Two-electron density-matrix bounds for H₂NAsH with its H1–N–As–H3 dihedral at 120°, (5e, 5o)

The model geometry is C1, with these bond lengths in Å: As–N 1.83; N–H1 1.01; N–H2 1.01; As–H3 1.53. Angles: H1–N–As 121°, H2–N–As 118°, H3–As–N 93°. Dihedrals: H1–N–As–H3 21°, H2–N–As–H3 169°. From there the two halves turn rigidly about As–N, until the dihedral H1–N–As–H3 is 120°. H is the Coulomb Hamiltonian of 5 electrons in the 5 natural orbitals of a doublet CASSCF/cc-pVDZ solution, with 19 inner orbitals kept full. This finite model is defined by its integrals in double precision, and its lower bounds say nothing about the continuum.

Orbitals (main atomic weights):
1: σ(N–H1); N 2p 54%, H1 1s 36%
2: σ(As–N); N 2p 56%, As 4p 31%
3: As 4p
4: σ*(As–N); As 4p 45%, N 2p 16%, non-valence 19%
5: σ*(N–H1); H1 1s 53%, N 2p 31%

The determinant Φ with occupations |22100⟩ and unpaired spins up lies at −2290.3317 hartree. E is H's lowest doublet eigenvalue, in millihartree (mEh) from there, and −E will be called the correlation energy. How closely does each positivity condition bound E, and what does it forbid?

Energy bounds are rounded outwards (lower ones down, upper ones up). The gaps and percentages that follow come from the printed numbers, and are rounded down where marked ≥.

⟨H⟩ is linear in the one- and two-electron density matrices (the moments), so its minimum under conditions that every state obeys is a lower bound, here certified in interval arithmetic. The minimizing moments are called the optimum. With annihilators a, occupations n = a†a and their total N, ⟨B†B⟩ ≥ 0 for any linear combination B of monomials aa (D), a†a† (Q) or a†a (G). For aaa (T1) or a†aa (T2), the three-electron terms cancel in ⟨B†B + BB†⟩ ≥ 0. With S_z = S = 1/2, the sum rules are ⟨X(N↑ − 3)⟩ = ⟨X(N↓ − 2)⟩ = ⟨XS₊⟩ = 0 for X = 1 or a†a. They fix 3 ↑↑, 6 ↑↓ and 1 ↓↓ electron pairs, and 1, 6 and 3 hole pairs. The 465 distinct moments fill blocks of these sizes.
operators | size
D, Q, ΔS_z = 0 | 25
D, Q, ΔS_z = ±1 | 10
G, ΔS_z = 0 | 50
G, ΔS_z = ±1 | 25
T1, ΔS_z = ±1/2 | 50
T1, ΔS_z = ±3/2 | 10
T2, ΔS_z = ±1/2 | 175
T2, ΔS_z = ±3/2 | 50

H couples Φ by V = 154 mEh to a function with occupations |20120⟩ that lies Δ = 1522 above it, so those two alone reach about Δ/2 − √(V² + Δ²/4) = −15. Full CI (75 doublet functions) gives a state Ψ with the leading weights |22100⟩ 0.978, |20120⟩ 0.0087, |02102⟩ 0.0062, |11111⟩ 0.0038, |02111⟩ 0.0010, |20111⟩ 0.00064 and occupations 1.980, 1.976, 1.000, 0.024, 0.019. Ψ proves E ≤ −42.5852 and is numerically exact, so a lower bound's gap to that is its own slack. Among cheaper upper bounds, CISD (46 functions) gives −42.05 and CISDT (70 functions) gives −42.10, with excitations counted by orbital occupations.

In the ladder, Pauli caps each spin orbital at one electron. An eigenvalue is the least value of a condition's mean square over B with coefficients of norm 1, and the last column has those below −10⁻⁵ of the next two conditions, at each optimum.
conditions | E ≥ | gap | gap over −E | seconds | eigenvalues
D | −912 | 869.4148 | 2042% | 0.08 | Q −1.4, G −3.7
D+Pauli | −683 | 640.4148 | 1504% | 0.08 | Q −0.96, G −2.0
DQ | −120.3 | 77.7148 | 182% | 0.1 | G −0.20, T1 −0.085
DG | −44.80 | 2.2148 | 5.2% | 0.2 | Q −0.0095, T1 −0.0095
DQG | −43.833 | 1.2478 | 2.9% | 0.2 | T1 −0.0022, T2 −0.0037
DQG+T1 | −42.802 | 0.2168 | 0.51% | 0.3 | T2 −0.00023
DQG+T2 | −42.6233 | 0.0381 | 0.089% | 2.2 | –
DQG+T1+T2 | −42.6228 | 0.0376 | 0.088% | 2.5 | –

D alone lets orbital 1 [σ(N–H1)] hold 2.42 electrons, and Pauli closes 26% of the D gap.

The D+Pauli optimum violates Q, for example on orbital 1 [σ(N–H1)]. For B = a†₁↑a†₁↓, B†B = (1−n₁↑)(1−n₁↓) = 1 − n₁↑ − n₁↓ + n₁↑n₁↓ has the mean 0.008 in Ψ, but −0.839 in that optimum. In all, Q closes 88% of the D+Pauli gap. Imposing this inequality alone gives E ≥ −527, or 28% of the gain from Q.

The DQ optimum violates G, for example on orbitals 1 [σ(N–H1)], 2 [σ(As–N)], 4 [σ*(As–N)] and 5 [σ*(N–H1)]. Take B₁ = a†₄↓a₂↓, B₂ = a†₁↓a₅↓ and B₃ = a†₂↑a₄↑.
rounded mean of | Ψ | DQ
B₁†B₁ = n₂↓(1−n₄↓) = n₂↓ − n₂↓n₄↓ | 0.987 | 0.967
B₂†B₂ = (1−n₁↓)n₅↓ = n₅↓ − n₁↓n₅↓ | 0.009 | 0.032
B₃†B₃ = (1−n₂↑)n₄↑ = n₄↑ − n₂↑n₄↑ | 0.011 | 0.032
B₁†B₂ = a†₂↓a₄↓a†₁↓a₅↓ = −a†₁↓a†₂↓a₅↓a₄↓ | −0.026 | −0.174
B₁†B₃ = a†₂↓a₄↓a†₂↑a₄↑ = a†₂↑a†₂↓a₄↓a₄↑ | −0.093 | −0.174
B₂†B₃ = a†₅↓a₁↓a†₂↑a₄↑ = −a†₂↑a†₅↓a₄↑a₁↓ | 0.004 | 0.000
For B = B₁ + 2B₂ + 2B₃, the last column gives ⟨B†B⟩ = 0.967 + 4×0.032 + 4×0.032 − 4×0.174 − 4×0.174 + 8×0.000 = −0.169, against 0.623 in Ψ. In all, G closes 98% of the DQ gap. Imposing this 3×3 block alone gives E ≥ −110.8, or 12% of the gain from G. All of G on these 4 orbitals gives E ≥ −47.61, or 95% of that gain.

The DG optimum violates Q, for example on orbitals 1 [σ(N–H1)], 2 [σ(As–N)] and 4 [σ*(As–N)]. Take B₁ = a†₄↑a†₄↓, B₂ = a†₂↑a†₂↓ and B₃ = a†₁↑a†₁↓.
rounded mean of | Ψ | DG
B₁†B₁ = (1−n₄↑)(1−n₄↓) = 1 − n₄↑ − n₄↓ + n₄↑n₄↓ | 0.9849 | 0.9855
B₂†B₂ = (1−n₂↑)(1−n₂↓) = 1 − n₂↑ − n₂↓ + n₂↑n₂↓ | 0.0097 | 0.0100
B₃†B₃ = (1−n₁↑)(1−n₁↓) = 1 − n₁↑ − n₁↓ + n₁↑n₁↓ | 0.0075 | 0.0076
B₁†B₂ = a₄↓a₄↑a†₂↑a†₂↓ = a†₂↑a†₂↓a₄↓a₄↑ | −0.0930 | −0.0971
B₁†B₃ = a₄↓a₄↑a†₁↑a†₁↓ = a†₁↑a†₁↓a₄↓a₄↑ | −0.0131 | −0.0299
B₂†B₃ = a₂↓a₂↑a†₁↑a†₁↓ = a†₁↑a†₁↓a₂↓a₂↑ | 0.0014 | −0.0032
For B = B₁ + 7B₂ + 4B₃, the last column gives ⟨B†B⟩ = 0.9855 + 49×0.0100 + 16×0.0076 − 14×0.0971 − 8×0.0299 − 56×0.0032 = −0.1807, against 0.2518 in Ψ. In all, Q closes 44% of the DG gap. Imposing this 3×3 block alone gives E ≥ −44.60, or 21% of the gain from Q. All of Q on these 3 orbitals gives E ≥ −44.501, or 31% of that gain.

The DQG optimum violates T1, for example on orbitals 1 [σ(N–H1)], 2 [σ(As–N)], 4 [σ*(As–N)] and 5 [σ*(N–H1)]. Take B₁ = a₄↑a₁↓a₁↑ and B₂ = a₅↑a₂↑a₁↓ (braces are anticommutators).
rounded mean of | Ψ | DQG
{B₁†, B₁} = n₁↑n₁↓n₄↑ + (1−n₁↑)(1−n₁↓)(1−n₄↑) = 1 − n₁↑ − n₁↓ − n₄↑ + n₁↑n₁↓ + n₁↑n₄↑ + n₁↓n₄↑ | 0.0161 | 0.0149
{B₂†, B₂} = n₁↓n₂↑n₅↑ + (1−n₁↓)(1−n₂↑)(1−n₅↑) | 0.0026 | 0.0018
{B₁†, B₂} = −[n₁↓ + (1−n₁↓)]a†₁↑a†₄↑a₅↑a₂↑ = −a†₁↑a†₄↑a₅↑a₂↑ | 0.0063 | 0.0066
In the last column the cross term's size exceeds the Cauchy–Schwarz limit √(0.0149×0.0018) = 0.0052. For B = B₁ − 2B₂, ⟨B†B + BB†⟩ = 0.0149 + 4×0.0018 − 4×0.0066 = −0.0043, against 0.0013 in Ψ. In all, T1 closes 83% of the DQG gap. Imposing this 2×2 block alone gives E ≥ −43.821, or 1.2% of the gain from T1. All of T1 on these 4 orbitals gives E ≥ −43.017, or 79% of that gain.

The DQG optimum violates T2, for example on orbitals 1 [σ(N–H1)], 2 [σ(As–N)], 4 [σ*(As–N)] and 5 [σ*(N–H1)]. Take B₁ = a†₁↓a₅↑a₂↑ and B₂ = a†₁↓a₄↑a₁↑.
rounded mean of | Ψ | DQG
{B₁†, B₁} = (1−n₁↓)n₂↑n₅↑ + n₁↓(1−n₂↑)(1−n₅↑) = n₁↓ − n₁↓n₂↑ − n₁↓n₅↑ + n₂↑n₅↑ | 0.0159 | 0.0148
{B₂†, B₂} = n₁↑(1−n₁↓)n₄↑ + (1−n₁↑)n₁↓(1−n₄↑) | 0.0026 | 0.0019
{B₁†, B₂} = [(1−n₁↓) + n₁↓]a†₂↑a†₅↑a₄↑a₁↑ = a†₂↑a†₅↑a₄↑a₁↑ | −0.0063 | −0.0066
In the last column the cross term's size exceeds the Cauchy–Schwarz limit √(0.0148×0.0019) = 0.0053. For B = B₁ + 2B₂, ⟨B†B + BB†⟩ = 0.0148 + 4×0.0019 − 4×0.0066 = −0.0040, against 0.0011 in Ψ. In all, T2 closes 97% of the DQG gap. Imposing this 2×2 block alone gives E ≥ −43.823, or 0.8% of the gain from T2. All of T2 on these 4 orbitals gives E ≥ −42.916, or 76% of that gain.

T2 closes 83% of the DQG+T1 gap. Its eigenvalue −0.00023 at that optimum belongs to B = 0.49 n₅↑a₁↑ + 0.37 n₅↓a₁↑ − 0.28 a†₁↓a₅↓a₁↑ + 0.26 a†₂↓a₄↓a₁↑ + 0.22 a†₄↑a₅↑a₂↑ + …

The optima's moments, here and above, are uncertified. In this selection, n with no arrow counts both spins.
rounded mean of | Ψ | DQG+T1+T2 | DQG+T1 | DQG | DQ
n₁ | 1.980 | 1.980 | 1.980 | 1.980 | 1.936
n₂ | 1.976 | 1.976 | 1.976 | 1.975 | 1.936
n₃ | 1.000 | 1.000 | 1.000 | 1.000 | 1.000
n₄ | 0.024 | 0.024 | 0.025 | 0.025 | 0.064
n₅ | 0.019 | 0.019 | 0.020 | 0.020 | 0.064
a†₄↑a†₄↓a₂↓a₂↑ | −0.093 | −0.093 | −0.093 | −0.097 | −0.174
a†₅↑a†₅↓a₁↓a₁↑ | −0.079 | −0.079 | −0.079 | −0.082 | −0.166
a†₄↑a†₄↓a₁↓a₁↑ | −0.013 | −0.013 | −0.013 | −0.010 | −0.021

So −42.6228 ≤ E ≤ −42.5852. CISD provably holds at least 42.05/43.833 ≥ 95.9% of the correlation energy by DQG, and 42.05/42.6228 ≥ 98.6% by DQG+T1+T2.